Building a superpotential for the Lennard-Jones (6,4) potential in two dimensions, one function at a time

In the continuum in two dimensions, H = −∇² + V(r) (ħ = 1, mass ½), with V(r) = 150(2/r⁶ − 3/r⁴). Bound the lowest level E with m = 0 and with |m| = 2 by factorizing H. Errors are relative to the binding energy.

Bounds are rounded outwards (lower ones down, upper ones up). Errors come from the printed numbers, unless stated otherwise.

For m = 0 and any φ(r), let A = d/dr − 1/(2r) + φ. On reduced radial functions H = A†A + L, where L = V + φ′ + φ/r − φ², so E ≥ inf L (Barta), as A†A ≥ 0. If the solution of Au = 0 has a finite norm and energy, it gives the upper bound ⟨L⟩. Maximizing inf L is a convex problem. Of 29 candidate terms, each step adds the one that does best and can be rounded and proved in interval arithmetic, with near ties going to the shorter formula. A few of the others, picked by rank, are compared with it, using unrounded and uncertified optima. The tables give each step's bounds, L at a few radii, and the time to round and prove the lower bound. Errors are measured from the middle of the node count's interval.

1. Alone, r e^(−4r²) leaves an error of 27%. Using e^(−5r) instead would make it 1.2 times as large, and using r e^(−5r) instead would make it 1.2 times as large. With φ = −147r e^(−4r²), L = 300/r⁶ − 450/r⁴ − 294e^(−4r²) + 1176r²e^(−4r²) − 21609r²e^(−8r²) ≥ −142, tightest at r ≈ 0.99.
2. Adding r/(25 + r²) removes 88% of the error. That gain would be about as large with r e^(−0.04r²), 92% with e^(−0.2r) and 81% with 1/r³. With φ = −301r e^(−4r²) + 101r/(25 + r²), L = 300/r⁶ − 450/r⁴ + 202/(25 + r²) − 10403r²/(25 + r²)² − 602e^(−4r²) + 2408r²e^(−4r²) + 60802r²e^(−4r²)/(25 + r²) − 90601r²e^(−8r²) ≥ −115.1, tightest at r ≈ 0.83 and 1.1.
3. Adding r e^(−5r) removes 19% of the error. That gain would be 87% as large with e^(−5r), 44% with 1/(0.2 + r) and 14% with r e^(−0.25r²). With φ = −265r e^(−4r²) + 107r/(25 + r²) − 148r e^(−5r), L = 300/r⁶ − 450/r⁴ + 214/(25 + r²) − 11663r²/(25 + r²)² − 296e^(−5r) + 740r e^(−5r) + 31672r²e^(−5r)/(25 + r²) − 21904r²e^(−10r) − 530e^(−4r²) + 2120r²e^(−4r²) + 56710r²e^(−4r²)/(25 + r²) − 78440r²e^(−r(5 + 4r)) − 70225r²e^(−8r²) ≥ −114.4, tightest at r ≈ 0.85 and 1.1.
4. Adding r e^(−0.5r) removes 74% of the error. That gain would be 99.8% as large with r e^(−0.25r²). With φ = −104r e^(−4r²) + 73r/(25 + r²) − 909r e^(−5r) + 6.04r e^(−0.5r), φ′ = 104(8r² − 1)e^(−4r²) − 73(5 + r)(r − 5)/(25 + r²)² + 909(5r − 1)e^(−5r) + 3.02(2 − r)e^(−0.5r) and L ≥ −112.2, tightest at r ≈ 0.93 and 1.2.
5. Adding e^(−5r) removes 96% of the error. That gain would be 99.8% as large with 1/r³. With φ = 84r e^(−4r²) + 65.7r/(25 + r²) − 82r e^(−5r) + 6.996r e^(−0.5r) − 1394.96e^(−5r), φ′ = 84(1 − 8r²)e^(−4r²) − 65.7(5 + r)(r − 5)/(25 + r²)² + 82(5r − 1)e^(−5r) + 3.498(2 − r)e^(−0.5r) + 6974.8e^(−5r) and L ≥ −111.454, tightest at r ≈ 0.83, 1.0 and 1.2.

A validated node count gives −111.4252 < E < −111.4251.
step | lower | error | upper | error | L(0.8) | L(0.96) | L(1) | L(1.1) | L(1.2) | time
1 | −142 | 27% | u ∉ L² | – | −1 | −139 | −141 | −131 | −112 | 20 ms
2 | −115.1 | 3.3% | ∞ | – | −113.1 | −110.8 | −112.1 | −115.0 | −112.2 | 70 ms
3 | −114.4 | 2.7% | ∞ | – | −108.4 | −112.3 | −113.0 | −114.3 | −111.1 | 0.1 s
4 | −112.2 | 0.70% | ∞ | – | −86.4 | −112.00 | −111.73 | −111.96 | −112.14 | 0.2 s
5 | −111.454 | 0.026% | ∞ | – | −111.378 | −111.445 | −111.452 | −111.439 | −111.453 | 0.3 s

Refitting without one term multiplies the final unrounded error by 12 (r e^(−4r²)), 3.2 (r/(25 + r²)), 9.1 (r e^(−5r)), 100 (r e^(−0.5r)) and 28 (e^(−5r)). At step 5 the dual optimum (uncertified), the lowest-energy distribution that these terms can't rule out, puts probabilities 0.0361, 0.5064, 0.4563 and 0.0012 at r ≈ 0.824, 0.990, 1.21 and 2.86. Its ⟨r⟩ ≈ 1.09 and ⟨V⟩ ≈ −129 compare with the true 1.09 and −129.

For |m| = 2, L = V + φ′ + 5φ/r − φ².

1. Alone, r/(25 + r²) leaves an error of 32%. Using r e^(−0.04r²) instead would make it about the same, and using r/√(25 + r²) instead would make it about the same. With φ = 76r/(25 + r²), L = 300/r⁶ − 450/r⁴ + 456/(25 + r²) − 5928r²/(25 + r²)² ≥ −142, tightest at r ≈ 1.0.
2. Adding r e^(−4r²) removes 77% of the error. That gain would be 69% as large with e^(−5r). With φ = 112r/(25 + r²) − 244r e^(−4r²), L = 300/r⁶ − 450/r⁴ + 672/(25 + r²) − 12768r²/(25 + r²)² − 1464e^(−4r²) + 1952r²e^(−4r²) + 54656r²e^(−4r²)/(25 + r²) − 59536r²e^(−8r²) ≥ −115.7, tightest at r ≈ 0.98 and 5.2.
3. Adding r e^(−0.04r²) removes 67% of the error. That gain would be 94% as large with r/(4 + r²). With φ = −136r/(25 + r²) − 278r e^(−4r²) + 11.04r e^(−0.04r²), φ′ = 136(5 + r)(r − 5)/(25 + r²)² + 278(8r² − 1)e^(−4r²) + 0.4416(25 − 2r²)e^(−0.04r²) and L ≥ −110.5, tightest at r ≈ 0.84, 1.1 and 3.2.

A validated node count gives −107.91 < E < −107.90.
step | lower | error | upper | error | L(0.8) | L(0.96) | L(1) | L(1.1) | L(1.2) | time
1 | −142 | 32% | ∞ | – | 58 | −137 | −141 | −131 | −112 | 20 ms
2 | −115.7 | 7.2% | ∞ | – | −79.3 | −115.5 | −115.6 | −112.3 | −104.7 | 60 ms
3 | −110.5 | 2.4% | u ∉ L² | – | −105.2 | −107.3 | −108.1 | −110.4 | −108.6 | 0.1 s